Two strictly correlated electrons in a nanocrystal of 7 cubes

In continuous space, the density ρ is constant on unit cubes, listed with their lowest corners: A (0,0,0) 0.1, B (1,1,0) 0.4, C (0,1,1) 0.2, D (1,1,1) 0.6, E (2,1,1) 0.4, F (2,2,1) 0.2, G (2,1,2) 0.1. Pairs at distance d repel with w = 1/d. V is the least mean repulsion of any plan, a joint distribution of the 2 positions with density ρ.

Bounds on V are rounded outwards (lower ones down, upper ones up). Gaps come from the printed numbers.

With ∫rρ = (3.4, 3.1, 2.6) and ∫r²ρ = 16.20, the mean d² of a pair is at most 2(16.20 − 27.93/2) = 4.47, which would need a fixed centre of mass. As w is falling and convex in d², V ≥ 0.472.

A plan on cell centres becomes a continuous one, with the same distances, when all particles slide together across their cells. This one gives V ≤ 0.712:
probability | cells | d² | repulsion, rounded
0.1 | AD | 3 | 0.577
0.2 | BD | 1 | 1.000
0.2 | BE | 2 | 0.707
0.2 | CE | 4 | 0.500
0.2 | DF | 2 | 0.707
0.1 | DG | 2 | 0.707

For a lower bound, take any plan and round each coordinate up or down at random, independently and without bias, to a mesh of spacing h. That adds a variance of h²/6 on average, so if w″ ≤ κ the repulsion rises by at most κh²/6 for each pair and axis, or κh²/2 in all. Lowering 1/d to (3c² − d²)/(2c³) for d < c makes κ = 2/c³. Whatever the plan, each cell's weight goes equally to its corners, giving node occupations m. So for any potential u on the nodes, the rounded plan costs at least the mesh bound, Σmu + min(repulsion − Σu), minimized over all their configurations. For h = 1 and c = 2.1, with an optimal u rounded:
y = 0, z = 0, x = 0, 1: m = 0.0125, 0.0125; u = 0, 0.045
y = 1, z = 0, x = 0, 1, 2: m = 0.0125, 0.0625, 0.05; u = 0.045, 0.12, 0.159
y = 2, z = 0, x = 1, 2: m = 0.05, 0.05; u = 0.153, 0.192
y = 0, z = 1, x = 0, 1: m = 0.0125, 0.0125; u = 0.02, 0.114
y = 1, z = 1, x = 0, 1, 2, 3: m = 0.0375, 0.1625, 0.175, 0.05; u = 0.114, 0.258, 0.318, 0.168
y = 2, z = 1, x = 0, 1, 2, 3: m = 0.025, 0.15, 0.2, 0.075; u = 0.144, 0.297, 0.351, 0.207
y = 3, z = 1, x = 2, 3: m = 0.025, 0.025; u = 0.192, 0.113
y = 1, z = 2, x = 0, 1, 2, 3: m = 0.025, 0.1, 0.1375, 0.0625; u = 0.075, 0.219, 0.273, 0.129
y = 2, z = 2, x = 0, 1, 2, 3: m = 0.025, 0.1, 0.1625, 0.0875; u = 0.108, 0.252, 0.306, 0.168
y = 3, z = 2, x = 2, 3: m = 0.025, 0.025; u = 0.147, 0.093
y = 1, z = 3, x = 2, 3: m = 0.0125, 0.0125; u = 0.114, 0.054
y = 2, z = 3, x = 2, 3: m = 0.0125, 0.0125; u = 0.147, 0.074
Rounded down, Σmu is 0.4598 and the minimum is −0.0178, with particles at (2, 1, 0) and (2, 2, 2).

Finer meshes, with upper bounds from sliding plans across cells of side h (the best of which stands for V in gap/V), give
h | nodes | c | mesh bound | κh²/2, rounded up | V ≥ | V ≤ | gap/V | time
1 | 33 | 2.1 | 0.442 | 0.108 | 0.334 | 0.712 | 70% | 0.01 s
1/2 | 139 | 1.9 | 0.497 | 0.037 | 0.460 | 0.561 | 19% | 0.1 s
1/3 | 361 | 1.8 | 0.514 | 0.020 | 0.494 | 0.544 | 9.3% | 0.1 s
1/4 | 741 | 1.8 | 0.518 | 0.011 | 0.507 | 0.538 | 5.8% | 0.5 s

Averages over the finest plan (uncertified):
one electron in | its partner's position | distance
A, around (0.5, 0.5, 0.5) | (1.9, 1.8, 1.5) | 2.2
B, around (1.5, 1.5, 0.5) | (1.9, 1.6, 1.9) | 1.8
C, around (0.5, 1.5, 1.5) | (2.3, 1.5, 1.3) | 1.9
D, around (1.5, 1.5, 1.5) | (2.0, 1.6, 1.0) | 1.9
E, around (2.5, 1.5, 1.5) | (0.9, 1.5, 1.2) | 1.9
F, around (2.5, 2.5, 1.5) | (1.4, 1.2, 1.3) | 1.9
G, around (2.5, 1.5, 2.5) | (1.6, 1.6, 0.8) | 2.0